Bound states of a waveguide junction with four leads

· · · · A · · ·
· · · B C · D →
· · · · E F G ·
· · H I J · · ·
← K L · M N · ·
· ↓ · · · ↓ · ·

The lettered columns are 1, 1, 2, 3, 3 and 3 wide, and the rows, from the top, 2, 3, 1, 2 and 1 high. Each arrow continues its row or column to infinity. With hard walls, bound the eigenvalues λₙ of −∇² below the continuum.

Bounds are rounded outwards (lower ones down, upper ones up). Gaps and binding energies come from the printed numbers.

The leads are 1 and 3 wide, so the continuum's edge is π²/9 = 1.096623. Hersch's method gives each shared border its own number p, and adds p∫ψ² over that border to the energy on one side and −p∫ψ² on the other, which changes nothing in total. Each piece then separates into intervals with these Robin coefficients at their ends (∞ at walls), and λ₁ is at least the lowest piece's level. The table gives each interval's two coefficients and its ground state, with rounded constants and coordinates measured within the piece, and adds up the exact levels, each rounded down.

piece | x ends: ground state | y ends: ground state | level ≥
A | (∞, ∞): sin(πx/3) | (−0.67, ∞): sinh(0.523(2−y)) | 1.096 − 0.274 = 0.822
B | (∞, −0.67): sinh(0.523x) | (∞, ∞): sin(πy/3) | −0.274 + 1.096 = 0.822
C | (0.67, ∞): sin(0.764(3−x)) | (0.25, 0.67): cos(0.478y − 0.48) | 0.583 + 0.228 = 0.811
D | (∞, 0.53): sin(0.732x) | (0.01, ∞): sin(0.530(3−y)) | 0.536 + 0.280 = 0.816
E | (∞, 3): sin(0.945x) | (0.24, −0.25): cosh(0.265y + 1.5) | 0.893 − 0.071 = 0.822
F | (−3, 1.28): cosh(3.00(3−x) + 0.46) | (∞, ∞): sin(πy) | −9.001 + 9.869 = 0.868
G | (−1.28, ∞): sinh(1.28(3−x)) | (∞, −0.01): sin(1.56y) | −1.636 + 2.447 = 0.811
H | (∞, −1.28): sinh(0.943x) | (2.22, ∞): sin(1.31(2−y)) | −0.889 + 1.703 = 0.814
I | (1.28, −1.28): exp(1.28x) | (∞, ∞): sin(πy/2) | −1.639 + 2.467 = 0.828
J | (1.28, ∞): sin(0.852(3−x)) | (0.98, −0.24): sin(0.299y + 0.30) | 0.725 + 0.089 = 0.814
K | (3.01, −2.29): sinh(2.28x + 0.99) | (3.01, ∞): sin(2.46(1−y)) | −5.215 + 6.036 = 0.821
L | (2.29, ∞): sin(2.34(1−x)) | (∞, −2.22): sinh(2.16y) | 5.496 − 4.675 = 0.821
M | (∞, 1.61): sin(0.880x) | (∞, −0.98): sin(0.244y) | 0.775 + 0.059 = 0.834
N | (−1.61, ∞): sinh(1.61(3−x)) | (0.53, ∞): sin(1.85(1−y)) | −2.592 + 3.421 = 0.829

The leads at K, with p = −3.01, have π² − 3.01² ≥ 0.809 and the leads at D and N, with p = −0.53, have π²/9 − 0.53² ≥ 0.815. So λ₁ ≥ 0.809.

Cutting off a lead 1.5 widths down with a Robin wall of coefficient κ leaves a tail that costs at least its threshold minus κ². So λₙ is at least the smaller of that and the cut region's n-th level, which finite elements bound by Lehmann–Goerisch. The same functions, with tails that decay at the rate κ, give upper bounds. Binding is the edge minus the upper bound.

n | widest lead's κ | lower | upper | binding/edge | gap/binding
1 | 0.4326 | 0.909342 | 0.909372 | 17.1% | 0.016%
2 | 0.07403 | 1.091104 | 1.091136 | 0.50% | 0.58%

Neumann cuts at the arrows' tails (Robin ones in narrower leads) leave level 3 at or above 1.316, so exactly two levels lie below the edge. The maps give the trial probabilities in percent (uncertified), with the sign of ψ, or ± where both signs matter.

n = 1, with under 1% in the leads:
 ·  ·  ·  5  ·  ·
 ·  ·  9 64  · <1
 ·  ·  · 12 <1 <1
 · <1 <1 10  ·  ·
<1 <1  · <1 <1  ·

n = 2, with 77% in the leads:
  ·   ·   ·  <1   ·   ·
  ·   ·  <1  <1   · +22
  ·   ·   ·  <1  <1  +1
  ·  <1  <1  <1   ·   ·
 <1  <1   ·  <1  <1   ·